A particle in a polyomino of 15 squares with two partitions

A B C · ·
D E F · ·
G H I J K
L M N O ·

A to O are unit squares. Walls of zero thickness stand between B and C and between N and O. Bound the lowest eigenvalue λ of the continuum −∇² in the lettered region, with ψ = 0 on its walls. How is the kinetic energy shared between the directions?

Bounds, including the ranges in percent, are rounded outwards (lower ones down, upper ones up). Gaps and those ranges come from the printed bounds.

Enlarging the region lowers λ, so the enclosing 5×4 box gives λ ≥ π²(1/25 + 1/16) ≥ 1.011. Rounding it into a disc of the same area 15 also lowers it (Faber–Krahn), so λ ≥ 2.4048²π/15 ≥ 1.211. Along a wall-to-wall chord of length ℓ, the kinetic energy is at least π²/ℓ² per unit probability. Summed over the axis-parallel chords through a point, 1/ℓ² is 1/25 + 1/16 = 41/400 in G, H and I; 1/16 + 1/9 = 25/144 in D, E, F, L, M and N; 1/25 + 1/4 = 29/100 in J; 1/16 + 1/4 = 5/16 in A and B; 1/25 + 1 = 26/25 in K; 1/16 + 1 = 17/16 in C; and no less in O. So λ ≥ 41π²/400 ≥ 1.011.

The inscribed 3×3 rectangle DEFGHILMN gives λ ≤ 2π²/9 ≤ 2.194. A better trial state mixes the normalized ground states of two rectangles, each extended by zero: u₁ on DEFGHILMN (3×3, level 2.194) and u₂ on ABDEGHLM (2×4, level 3.085). Where they overlap, (∫uᵢuⱼ, ∫∇uᵢ·∇uⱼ) is (0.722, 1.24) for u₁u₂. These are rounded to the safe side, and ψ = 10u₁ + 3u₂ has ∫ψ² ≥ 152.32 and ∫|∇ψ|² ≤ 321.565, so λ ≤ 2.112.

Hersch's method gives each shared edge its own number p, and adds p∫ψ² over that edge to the energy on one side and −p∫ψ² on the other, which changes nothing in total. Each square then separates into intervals with these Robin coefficients at their ends (∞ at walls), and λ is at least the lowest square's level. The table gives each interval's two coefficients and its ground state, with rounded constants and coordinates measured within the square, and adds up the exact levels, each rounded down.

square | x ends: ground state | y ends: ground state | level ≥
A | (∞, −0.54): sin(1.12x) | (−0.83, ∞): sin(0.702(1−y)) | 1.259 + 0.492 = 1.751
B | (0.54, ∞): sin(1.85(1−x)) | (−1.51, ∞): sinh(1.30(1−y)) | 3.438 − 1.696 = 1.742
C | (∞, ∞): sin(πx) | (−2.87, ∞): sinh(2.85(1−y)) | 9.869 − 8.128 = 1.741
D | (∞, −0.54): sin(1.12x) | (−0.13, 0.83): cos(0.691y + 0.19) | 1.259 + 0.477 = 1.736
E | (0.54, 0.55): cos(0.999x − 0.50) | (−0.17, 1.51): sin(0.858(1−y) + 0.52) | 0.997 + 0.736 = 1.733
F | (−0.55, ∞): sin(1.11(1−x)) | (−0.5, 2.87): sin(0.717(1−y) + 0.24) | 1.234 + 0.514 = 1.748
G | (∞, −0.64): sin(1.00x) | (0.73, 0.13): cos(0.856y − 0.71) | 1.005 + 0.733 = 1.738
H | (0.64, 0.44): cos(0.991x − 0.57) | (0.7, 0.17): cos(0.870y − 0.68) | 0.982 + 0.757 = 1.739
I | (−0.44, 2.06): sin(0.677(1−x) + 0.32) | (0.99, 0.5): cos(1.13y − 0.72) | 0.458 + 1.284 = 1.742
J | (−2.06, 2.87): sinh(2.05(1−x) + 0.89) | (2.87, ∞): sin(2.44(1−y)) | −4.197 + 5.941 = 1.744
K | (−2.87, ∞): sinh(2.85(1−x)) | (∞, ∞): sin(πy) | −8.128 + 9.869 = 1.741
L | (∞, −0.65): sin(0.990x) | (∞, −0.73): sin(0.876y) | 0.979 + 0.767 = 1.746
M | (0.65, 0.35): cos(0.952x − 0.60) | (∞, −0.7): sin(0.921y) | 0.905 + 0.847 = 1.752
N | (−0.35, ∞): sin(1.31(1−x)) | (∞, −0.99): sin(0.173y) | 1.715 + 0.029 = 1.744
O | (∞, ∞): sin(πx) | (∞, −2.87): sinh(2.85y) | 9.869 − 8.128 = 1.741

Hence λ ≥ 1.733, set by E. Subdividing tightens this. Each row below uses the optimal p on its grid for the lower bound, and Rayleigh–Ritz with piecewise biquadratic functions for the upper one. Graded parts grow as 1:3:5:… from both ends.

parts per side | numbers p | functions | lower | upper | gap/upper | time
1 | 19 | 39 | 1.741 | 1.878 | 7.3% | 8 ms
2 equal | 98 | 197 | 1.776 | 1.860 | 4.5% | 20 ms
4 equal | 436 | 873 | 1.805 | 1.850 | 2.4% | 50 ms
8 equal | 1832 | 3665 | 1.822 | 1.846 | 1.3% | 0.2 s
8 graded | 1832 | 3665 | 1.8320 | 1.8419 | 0.54% | 0.2 s
16 graded | 7504 | 15009 | 1.8379 | 1.8411 | 0.17% | 0.8 s

The certificate's 1.733 closes 83% of the gap between Faber–Krahn's 1.211 and the upper bound 1.8411.

Let T be the ground state's kinetic energy along the x axis. Multiplying that term by t is the same as dividing lengths along the axis by √t, and the new level is at most 1.8411 + (t − 1)T.

t | lower | upper | hence
0.25 | 0.9812 | 0.9841 | T ≤ 1.15
0.64 | 1.4443 | 1.4485 | T ≤ 1.11
0.81 | 1.6324 | 1.6370 | T ≤ 1.10
1.21 | 2.0550 | 2.0607 | T ≥ 1.01
1.44 | 2.2883 | 2.2945 | T ≥ 1.01
4 | 4.589 | 4.604 | T ≥ 0.915

With 1.8379 ≤ λ ≤ 1.8411, T is 54% to 60% of λ along x (the best trial state has 57.6%).